The hyperfine ground state of an organic triplet with 8 nuclei

A spin 1, S₁, has H = Σ A S₁·I (model values, MHz) with 2 × ¹³C (I = 1/2, A = 50), 1 × ¹H (I = 1/2, A = 40), 2 × ¹H (I = 1/2, A = 15), 1 × ¹H (I = 1/2, A = 12), 1 × ¹H (I = 1/2, A = 8) and 1 × ¹H (I = 1/2, A = −4). Bound the lowest energy E₀.

Bounds are rounded outwards (lower ones down, upper ones up), term by term in the sums for δ. Errors come from the printed bounds.

E₀ is at least the sum of the minima of H's parts, and for spins a ≤ b a dot product lies between −a(b+1) and ab. Nucleus by nucleus, E₀ ≥ −2×50×(1/2)×(1 + 1) − 40×(1/2)×(1 + 1) − 2×15×(1/2)×(1 + 1) − 12×(1/2)×(1 + 1) − 8×(1/2)×(1 + 1) − 4×1×(1/2) = −192.

Call the groups' total spins S₂ to S₇. A star of bonds has no sign problem, so by Perron–Frobenius the ground state has each at its largest size, K = 2×1/2 = 1 for S₂, 1/2 for S₃, 2×1/2 = 1 for S₄, 1/2 for S₅, 1/2 for S₆ and 1/2 for S₇. Lieb–Mattis gives its total spin, S = |1 + 1/2 + 1 + 1/2 + 1/2 − 1/2 − 1| = 2. The collinear state gives E₀ ≤ −1×(50×1 + 40×1/2 + 15×1 + 12×1/2 + 8×1/2 + 4×1/2) = −97, and group by group E₀ ≥ −50×1×(1 + 1) − 40×(1/2)×(1 + 1) − 15×1×(1 + 1) − 12×(1/2)×(1 + 1) − 8×(1/2)×(1 + 1) − 4×1×(1/2) = −192.

Slice the couplings into nested layers, each with one coupling to a sum of spins S(…):
  10 S₁·S₂ ≥ −10×1×(1 + 1) = −20
  25 S₁·S(2,3) ≥ −25×1×(3/2 + 1) = −62.5
  3 S₁·S(2,3,4) ≥ −3×1×(5/2 + 1) = −10.5
  4 S₁·S(2,3,4,5) ≥ −4×1×(3 + 1) = −16
  8 S₁·S(2…6) ≥ −8×1×(7/2 + 1) = −36
  −4 S₁·S₇ ≥ −4×1×(1/2) = −2
So E₀ ≥ −147.

The negative couplings give at least −2, and the positive ones can be treated better. Split S₁ into 2 spins 1/2, and minimize each alone. For spin 1/2 and A > 0 the ground state has every group up and the central spin down, mixed with single flip-flops. Its energy is −ΣAK/2 − δ, where the secular equation reads δ = Σ A²K/(2ΣAK + 2δ − A). Here 2ΣAK = 190 and A²K = 50²×1 = 2500, 40²×1/2 = 800, 15²×1 = 225, 12²×1/2 = 72, 8²×1/2 = 32. The right side falls with δ, so upper and lower bounds alternate, starting from half the largest A:
  δ ≤ 25 gives δ ≥ 2500/190 + 800/200 + 225/225 + 72/228 + 32/232 ≥ 13.15 + 4 + 1 + 0.31 + 0.13 = 18.59
  δ ≥ 18.59 gives δ ≤ 2500/177.18 + 800/187.18 + 225/212.18 + 72/215.18 + 32/219.18 ≤ 14.11 + 4.28 + 1.07 + 0.34 + 0.15 = 19.95
  δ ≤ 19.95 gives δ ≥ 2500/179.9 + 800/189.9 + 225/214.9 + 72/217.9 + 32/221.9 ≥ 13.896 + 4.212 + 1.046 + 0.33 + 0.144 = 19.628
  δ ≥ 19.628 gives δ ≤ 2500/179.256 + 800/189.256 + 225/214.256 + 72/217.256 + 32/221.256 ≤ 13.947 + 4.228 + 1.051 + 0.332 + 0.145 = 19.703
So E₀ ≥ −2 − 2×(190/4 + 19.703) = −136.406.

From above, couple spins of sizes a and b to c (a ⊗ b → c), step by step. In a coupled state Sᵢ acts as gᵢS(X) (projection theorem), with g = 1 at first. Joining X to Y adds the energy G times the product S(X)·S(Y), where G = Σ A gᵢgⱼ over the bonds between them:
  Align S(2,3,4) to 5/2: g = 1/5 for spin 1/2 and 2/5 for spin 1.
  Align S(5,6) to 1: g = 1/2.
  S₁ with S(2,3,4), 1 ⊗ 5/2 → 3/2: product (3.75 − 2 − 8.75)/2 = −3.5, G = 50×(2/5) + 40×(1/5) + 15×(2/5) = 34, energy −119; g scales by (2 − 3.5)/3.75 = −2/5 and 7/5.
  S(1,2,3,4) with S(5,6), 3/2 ⊗ 1 → 5/2: product (8.75 − 3.75 − 2)/2 = 1.5, G = 12×(−2/5)×(1/2) + 8×(−2/5)×(1/2) = −4, energy −6; g scales by (3.75 + 1.5)/8.75 = 3/5 and 2/5.
  S(1…6) with S₇, 5/2 ⊗ 1/2 → 2: product (6 − 8.75 − 0.75)/2 = −1.75, G = −4×(−6/25) = 0.96, energy −1.68.
So E₀ ≤ −119 − 6 − 1.68 = −126.68, with S = 2.

Diagonalizing 53 states certifies −134.56 ≤ E₀ ≤ −134.55 MHz. Measured from the upper end, and relative to the 37.55 that it gains below the collinear state, the errors are 153% for nuclei, 153% for groups, 33% for layers, 4.9% for δ and 21% for the coupled state. At total Sᶻ = 2, ⟨Sᶻ⟩ ≈ −0.556 for S₁, 0.673 for S₂, 0.372 for S₃, 0.907 for S₄, 0.462 for S₅, 0.473 for S₆ and −0.331 for S₇.